Ground state of a quantum graph with two independent loops and two Dirichlet ends

The wires are AB, AE, BC, BE, CD, CF, DE, DO of length 1; AO of length 3. On each, the Hamiltonian is −d²/dx². At an end marked O, ψ = 0. At the vertices A to F, ψ is continuous and its outgoing slopes add up to zero. Bound the lowest level λ₁.

Bounds are rounded outwards (lower ones down, upper ones up), and the tabulated energies are rounded up. Gaps come from the printed bounds.

The total length is 11, and cutting CF would isolate a part from O, so rearrangement onto an interval with one free end gives λ₁ ≥ π²/484 ≥ 0.0203.

The torsion function w solves −w″ = 1. Its vertex values, named after the vertices, obey Σ(own − neighbour's)/ℓ = Σℓ/2, summed over a vertex's wires, of lengths ℓ:

14A − 6B − 6E = 15
−2A + 6B − 2C − 2E = 3
−2B + 6C − 2D − 2F = 3
−2C + 6D − 2E = 3
−2A − 2B − 2D + 6E = 3
−2C + 2F = 1

So (A, B, C, D, E, F) = (324, 342, 326, 234, 319, 345)/38.

wire | ℓ | w, with x from the first end | maximum | ∫w | ∫w²
AB | 1 | 162/19 + 37x/38 − x²/2 | 9.000 at x = 37/38 | 8.846 | 78.28
AE | 1 | 162/19 + 7x/19 − x²/2 | 8.594 at x = 7/19 | 8.544 | 73.00
BC | 1 | 9 + 3x/38 − x²/2 | 9.003 at x = 3/38 | 8.873 | 78.74
BE | 1 | 9 − 2x/19 − x²/2 | 9 at B | 8.781 | 77.13
CD | 1 | 163/19 − 73x/38 − x²/2 | 163/19 at C | 7.452 | 56.02
CF | 1 | 163/19 + x − x²/2 | 345/38 at F | 8.912 | 79.45
DE | 1 | 117/19 + 52x/19 − x²/2 | 319/38 at E | 7.360 | 54.58
AO | 3 | 162/19 − 51x/38 − x²/2 | 162/19 at A | 15.039 | 93.91
DO | 1 | 117/19 − 215x/38 − x²/2 | 117/19 at D | 3.162 | 13.16

For a positive function, the least value of −w″/w is a lower bound (Barta), so λ₁ ≥ 1/max w ≥ 0.1101. As a trial state, w gives λ₁ ≤ ∫w/∫w² ≈ 76.97/604.3, at most 0.1274.

A bound on λ₂ comes from the trace of the Green function. Between vertices it is the inverse R of the conductance matrix, and 57R has the lower triangle

A: 72
B: 57 76
C: 45 57 78
D: 33 38 42 46
E: 54 57 48 39 69
F: 45 57 78 42 48 135

Setting ψ = 0 at all vertices lowers no level, and reduces Σ1/λₙ by T = Σℓ(Rᵤᵤ + Rᵤᵥ + Rᵥᵥ)/3 = (205 + 195 + 211 + 202 + 166 + 291 + 154 + 216 + 46)/171 = 562/57. It leaves the lowest levels π²/9 and 4π²/9. So 1/λ₁ ≤ T + 9/π², or λ₁ ≥ 0.09283, and 1/λ₂ ≤ T + (45/4)/π² − 1/0.1274, or λ₂ ≥ 0.317.

The energy of w is 76.97/604.3 ≈ 0.12737, and its variance is 11/604.3 − 0.12737² ≈ 0.00198. Temple's bound is 0.12737 − 0.00198/(0.317 − 0.12737), so λ₁ ≥ 0.1169, above Barta's 0.1101. Each further step solves −v″ = w and replaces w by v. The table gives its energy and variance, and Temple's bound both with λ₂ ≥ 0.317 and with λ₂ ≥ 0.727, which an exact count of levels proves.

step | upper | variance | lower, with 0.317 | with 0.727 | smaller gap/upper | time so far
1 | 0.1274 | 0.00198 | 0.1169 | 0.1240 | 2.7% | <1 ms
2 | 0.1266011 | 8.7×10⁻⁶ | 0.126555 | 0.126586 | 0.012% | 2 ms
3 | 0.12659078 | 1.7×10⁻⁷ | 0.12658988 | 0.12659049 | 0.00023% | 3 ms